BH⁵⁺ at a bond length of 3, lowest δ state: a two-sided bound from Temple's inequality, and the terms that raise the lower bound

An electron moves around two fixed nuclei on the z axis: A, of charge 5, at z = −1.5, and B, of charge 1, at z = 1.5. The boron nucleus is A, not B. The electron's distances are a from A and b from B. E is the lowest level with angular momentum 2 about the z axis. In atomic units, without the constant Coulomb energy between A and B,
  H = −∇²/2 + V, with V = −5/a − 1/b.
The task is to bound E from both sides, without a basis set. Proved bounds are rounded outwards at each step, starting from unrounded values. The window and the final percentages come from the printed energies, and a number after “at most” is rounded up.

Use the prolate spheroidal coordinates λ = (a + b)/3 and μ = (a − b)/3, and let p = λ² − μ², so that λ ≥ 1, −1 ≤ μ ≤ 1 and V = 8μ/(3p) − 4λ/p. The lowest state is unique and has no nodes beyond those that its symmetry forces, so it is χ times a function of λ and μ, where χ = (x + iy)². As ∇²χ = 0, ∇²(χf) = χΔf, where Δf = ∇²f + 2∇χ·∇f/χ. Then
  |∇λ|² = 4(λ² − 1)/(9p), |∇μ|² = 4(1 − μ²)/(9p), ∇λ·∇μ = 0, Δλ = 8λ/(3p), Δμ = −8μ/(3p).

Let E₁ be the next level among states of this form, or the start of their continuum if there is none. On these states (H − E)(H − E₁) ≥ 0, as no level lies between. For a trial state with mean ⟨H⟩ < E₁ and variance σ² = ⟨H²⟩ − ⟨H⟩², that gives
  ⟨H⟩ − σ²/(E₁ − ⟨H⟩) ≤ E ≤ ⟨H⟩ (Temple's inequality).
E₁ may be replaced by a proved lower bound that is still above ⟨H⟩, but not by a variational estimate, which is too high. So first bound E₁ from below.

Give the nuclei shares κ₁ and κ₂ of the kinetic energy, with κ₁ + κ₂ = 1. The two parts are hydrogen-like, with levels −25/(2κ₁n²) and −1/(2κ₂n²) for n ≥ 3. At the best split, these add up to −(5/n₁ + 1/n₂)²/2. By Weyl's inequality, n₁ = n₂ = 3 bounds the lowest level, and n₁ = 4, n₂ = 3 the second. This proves E₁ ≥ −361/288 ≥ −1.254.

That argument ignores how much the two nuclei's lowest orbitals overlap. The Birman–Schwinger principle uses it. Let T = (k² − ∇²)/2. The eigenvalues of T⁻¹(1/a) are 1/(kn) for n ≥ 3, and the largest belongs to the Sturmian χ exp(−ka). So in the inner product ⟨f|T|g⟩,
  kT⁻¹(5/a + 1/b) ≤ 3/2 + (5Π₁ + Π₂)/12,
where Π₁ and Π₂ project on the two nuclei's Sturmians. Their overlap is O = (1 + w + 2w²/5 + w³/15) exp(−w), with w = 3k, so the second largest eigenvalue of 5Π₁ + Π₂ is Λ = 3 − √(4 + 5O²). At most one level lies below −k²/2 if 3/2 + Λ/12 ≤ k. Iterate, working from unrounded values and rounding k up:
  k | O | Λ | 3/2 + Λ/12
  1.59 | 0.1875 | 0.9565 | 1.5797
  1.58 | 0.1907 | 0.9550 | 1.5796
The condition holds at k = 1.58, which proves E₁ ≥ −1.249.

The better of these is E₁ ≥ −1.249. Now take ψ = χP exp(−S). For any function g,
  H(χg exp(−S)) = χ(Wg + ∇S·∇g − Δg/2) exp(−S), with W = V + ΔS/2 − |∇S|²/2.
The variance is the mean square of Hψ/ψ − ⟨H⟩, the deviation of the local energy. Each round shows how much of it lies in a few regions, but chooses its term by scanning a fixed list of 11 terms for P and 3 for S, with S limited to three terms in all. A constant in a denominator is tried at two values, and the better is used. Terms are ranked by the lower bound that they give. The best term, one of the next four, the one with the lowest ⟨H⟩ and a few drawn at random are shortlisted and optimized more thoroughly, and the best of them is kept. A large variational calculation, which is no part of the proof, is done first to set the regions and the constants, to measure gains and to judge when to stop.
The tables below are only computed. Those of the shortlists use unrounded values, and leave out near-ties with the best. For each state that is kept, P is optimized again after S is rounded, and ⟨H⟩ and σ² are enclosed by quadrature with rigorous error bounds.

Start with S = 2.63λ + 2.35μ and P = 1. The local energy is
  W = −69169(λ² − 1)/(45000p) − 2209(1 − μ²)/(1800p) − 37λ/(75p) − 7μ/(15p),
so its mean and variance follow from those of its terms, which are shown rounded:
  term | mean | covariances with the terms so far
  (λ² − 1)/p | 0.740666 | 0.022243
  (1 − μ²)/p | 0.259334 | −0.022243, 0.022243
  λ/p | 0.649317 | −0.019510, 0.019510, 0.044011
  μ/p | −0.203145 | 0.005362, −0.005362, −0.032730, 0.033081
Then ⟨H⟩ ≈ −1.682259 and σ² ≤ 5.67×10⁻⁴. Temple's correction is at most 5.67×10⁻⁴/0.433 ≤ 0.00131, which proves −1.68357 ≤ E ≤ −1.68225.

Round 1. Of five regions, which may overlap, those with the most variance are:
  region | probability | share of σ² | mean deviation there
  a < 1 | 6% | 10% | 0.006
  b < 2 | 1% | 43% | −0.10
  μ > −0.1 | 8% | 67% | −0.048
With S = αλ + βμ, some shortlisted terms for P have these values of ∇S·∇g − Δg/2:
  g = λ²: (4 − 8αλ − 28λ² + 8αλ³)/(9p)
  g = μ²: (−4 + 8βμ + 28μ² − 8βμ³)/(9p)
  g = μ⁴: (24(3μ⁴ − μ²) + 16β(μ³ − μ⁵))/(9p)
With all the parameters optimized again for each shortlisted term:
  term | its coefficient | ⟨H⟩ | σ² | lower bound
  λ² in P | −0.017 | −1.6823438 | 4.80×10⁻⁴ | −1.683451
  μ⁴ in S | −0.041 | −1.6824542 | 3.52×10⁻⁴ | −1.683266
  μ² in P | 0.13 | −1.6826187 | 1.24×10⁻⁴ | −1.682905
  μ⁴ in P | 0.043 | −1.6824579 | 3.48×10⁻⁴ | −1.683261
  μ³ in S | 0.056 | −1.6824821 | 3.15×10⁻⁴ | −1.683210
Keep μ² in P. Rounded, S = 2.627λ + 2.2μ and P = 1 + 0.12μ².
Then ⟨H⟩ ≈ −1.6826132 and σ² ≤ 1.28×10⁻⁴. Temple's correction is at most 1.28×10⁻⁴/0.433 ≤ 2.96×10⁻⁴, which proves −1.682910 ≤ E ≤ −1.682613.

Round 2. Of five regions, which may overlap, those with the most variance are:
  region | probability | share of σ² | mean deviation there
  b < 2 | 2% | 15% | −0.008
  λ > 2.56 | 8% | 39% | 0.024
  μ > −0.1 | 9% | 20% | −0.001
With S = αλ + βμ, some shortlisted terms for P have these values of ∇S·∇g − Δg/2:
  g = λ³: (12λ − 12αλ² − 48λ³ + 12αλ⁴)/(9p)
  g = μ: (4β + 12μ − 4βμ²)/(9p)
With all the parameters optimized again for each shortlisted term:
  term | its coefficient | ⟨H⟩ | σ² | lower bound
  μ² in S | 0.085 | −1.6826221 | 1.17×10⁻⁴ | −1.682891
  μ⁴ in P | −0.015 | −1.6826226 | 1.16×10⁻⁴ | −1.682891
  λ³ in P | −0.0032 | −1.6827101 | 4.03×10⁻⁵ | −1.682803
  λ² in P | −0.018 | −1.6827144 | 3.02×10⁻⁵ | −1.682784
  μ in P | −0.22 | −1.6826253 | 1.08×10⁻⁴ | −1.682875
Keep λ² in P. Rounded, S = 2.575λ + 2.2μ and P = 1 + 0.12μ² − 0.018λ².
Then ⟨H⟩ ≈ −1.68271184 and σ² ≤ 3.17×10⁻⁵. Temple's correction is at most 3.17×10⁻⁵/0.433 ≤ 7.33×10⁻⁵, which proves −1.6827852 ≤ E ≤ −1.6827118.

Round 3. Of five regions, which may overlap, those with the most variance are:
  region | probability | share of σ² | mean deviation there
  b < 2 | 2% | 46% | −0.007
  λ > 2.56 | 7% | 19% | −0.0038
  μ > −0.1 | 9% | 52% | −0.002
With S = αλ + βμ, some shortlisted terms for P have these values of ∇S·∇g − Δg/2:
  g = μ³: (12(4μ³ − μ) + 12β(μ² − μ⁴))/(9p)
With all the parameters optimized again for each shortlisted term:
  term | its coefficient | ⟨H⟩ | σ² | lower bound
  μ in P | −0.17 | −1.68270947 | 2.37×10⁻⁵ | −1.6827641
  μ³ in P | 0.030 | −1.68271985 | 1.60×10⁻⁵ | −1.6827568
  μ⁴ in P | −0.014 | −1.68271729 | 2.33×10⁻⁵ | −1.6827711
  μ³ in S | −0.023 | −1.68271888 | 1.78×10⁻⁵ | −1.6827600
Keep μ³ in P. Rounded, S = 2.575λ + 2.19μ and P = 1 + 0.16μ² − 0.018λ² + 0.03μ³.
Then ⟨H⟩ ≈ −1.68271813 and σ² ≤ 1.70×10⁻⁵. Temple's correction is at most 1.70×10⁻⁵/0.433 ≤ 3.93×10⁻⁵, which proves −1.6827575 ≤ E ≤ −1.6827181.

Round 4. Of five regions, which may overlap, those with the most variance are:
  region | probability | share of σ² | mean deviation there
  a < 1 | 6% | 17% | 0.0024
  λ > 2.56 | 7% | 35% | −0.0034
  μ > −0.1 | 9% | 20% | −0.0007
With S = αλ + βμ, some shortlisted terms for P have these values of ∇S·∇g − Δg/2:
  g = λ: (4α(λ² − 1) − 12λ)/(9p)
With all the parameters optimized again for each shortlisted term:
  term | its coefficient | ⟨H⟩ | σ² | lower bound
  μ⁴ in S | −0.018 | −1.68272107 | 1.28×10⁻⁵ | −1.6827506
  μ² in S | −0.12 | −1.68272224 | 1.23×10⁻⁵ | −1.6827506
  λ in P | 0.14 | −1.68272372 | 9.60×10⁻⁶ | −1.6827459
Keep λ in P. Rounded, S = 2.68λ + 2.18μ and P = 1 + 0.195μ² − 0.027λ² + 0.037μ³ + 0.144λ.
Then ⟨H⟩ ≈ −1.68272252 and σ² ≤ 1.03×10⁻⁵. Temple's correction is at most 1.03×10⁻⁵/0.433 ≤ 2.38×10⁻⁵, which proves −1.6827464 ≤ E ≤ −1.6827225.

Round 5. Of five regions, which may overlap, those with the most variance are:
  region | probability | share of σ² | mean deviation there
  λ > 2.56 | 7% | 31% | −0.0040
  μ < −0.8 | 10% | 20% | −0.0029
  μ > −0.1 | 9% | 31% | 0.0030
With S = αλ + βμ, some shortlisted terms for P have these values of ∇S·∇g − Δg/2:
  g = μ⁵: (20(5μ⁵ − 2μ³) + 20β(μ⁴ − μ⁶))/(9p)
With all the parameters optimized again for each shortlisted term:
  term | its coefficient | ⟨H⟩ | σ² | lower bound
  λ³ in P | 0.0057 | −1.68272801 | 3.68×10⁻⁶ | −1.6827365
  μ⁴ in P | 0.024 | −1.68272450 | 6.94×10⁻⁶ | −1.6827405
  μ⁴ in S | −0.018 | −1.68272461 | 6.72×10⁻⁶ | −1.6827401
  μ in P | 0.14 | −1.68272489 | 8.21×10⁻⁶ | −1.6827438
  μ² in S | −0.13 | −1.68272761 | 2.84×10⁻⁶ | −1.6827342
  μ⁵ in P | −0.012 | −1.68272420 | 8.10×10⁻⁶ | −1.6827429
Keep μ² in S, although λ³ in P gives a lower ⟨H⟩. Rounded, S = 2.85λ + 2.185μ − 0.13μ² and P = 1 + 0.056μ² − 0.002λ² + 0.059μ³ + 0.343λ.
Then ⟨H⟩ ≈ −1.682727746 and σ² ≤ 2.83×10⁻⁶. Temple's correction is at most 2.83×10⁻⁶/0.433 ≤ 6.54×10⁻⁶, which proves −1.68273429 ≤ E ≤ −1.68272774.

Round 6. Of five regions, which may overlap, those with the most variance are:
  region | probability | share of σ² | mean deviation there
  b < 2 | 2% | 25% | 0.0008
  λ > 2.56 | 7% | 24% | −0.0021
  μ > −0.1 | 9% | 40% | 0.0014
With S = αλ + βμ + γμ², some shortlisted terms for P have these values of ∇S·∇g − Δg/2:
  g = μ⁴: (24(3μ⁴ − μ²) + 16β(μ³ − μ⁵) + 32γ(μ⁴ − μ⁶))/(9p)
  g = μ: (4β + 12μ + 8γμ − 4βμ² − 8γμ³)/(9p)
  g = λμ: (4αμ(λ² − 1) + 4βλ(1 − μ²) + 8γλ(μ − μ³))/(9p)
  g = μ⁵: (20(5μ⁵ − 2μ³) + 20β(μ⁴ − μ⁶) + 40γ(μ⁵ − μ⁷))/(9p)
  g = λ³: (12λ − 12αλ² − 48λ³ + 12αλ⁴)/(9p)
With all the parameters optimized again for each shortlisted term:
  term | its coefficient | ⟨H⟩ | σ² | lower bound
  μ⁴ in P | 0.020 | −1.682728018 | 1.61×10⁻⁶ | −1.68273173
  μ in P | no gain (meaning under about 1% of what is left to gain)
  λμ in P | −0.0085 | −1.682727599 | 2.77×10⁻⁶ | −1.68273399
  μ⁵ in P | −0.011 | −1.682727900 | 2.03×10⁻⁶ | −1.68273258
  λ³ in P | 0.0041 | −1.682728634 | 1.52×10⁻⁶ | −1.68273215
Keep μ⁴ in P, although λ³ in P gives a lower ⟨H⟩. Rounded, S = 2.85λ + 2.189μ − 0.13μ² and P = 1 + 0.058μ² − 0.0022λ² + 0.085μ³ + 0.342λ + 0.02μ⁴.
Then ⟨H⟩ ≈ −1.682728048 and σ² ≤ 1.62×10⁻⁶. Temple's correction is at most 1.62×10⁻⁶/0.433 ≤ 3.75×10⁻⁶, which proves −1.68273180 ≤ E ≤ −1.68272804.
The last table's best bound is within the search's tolerance of the large calculation's E, so stop here.

The window is 3.8×10⁻⁶ wide, at most 2.3×10⁻⁶ of the binding energy below the continuum for this symmetry at 0. The large variational calculation gives E ≈ −1.68272915 and E₁ ≤ −1.066 (computed). So 70% of the window lies below E, and a better bound on E₁ could cut Temple's correction by at most 30%.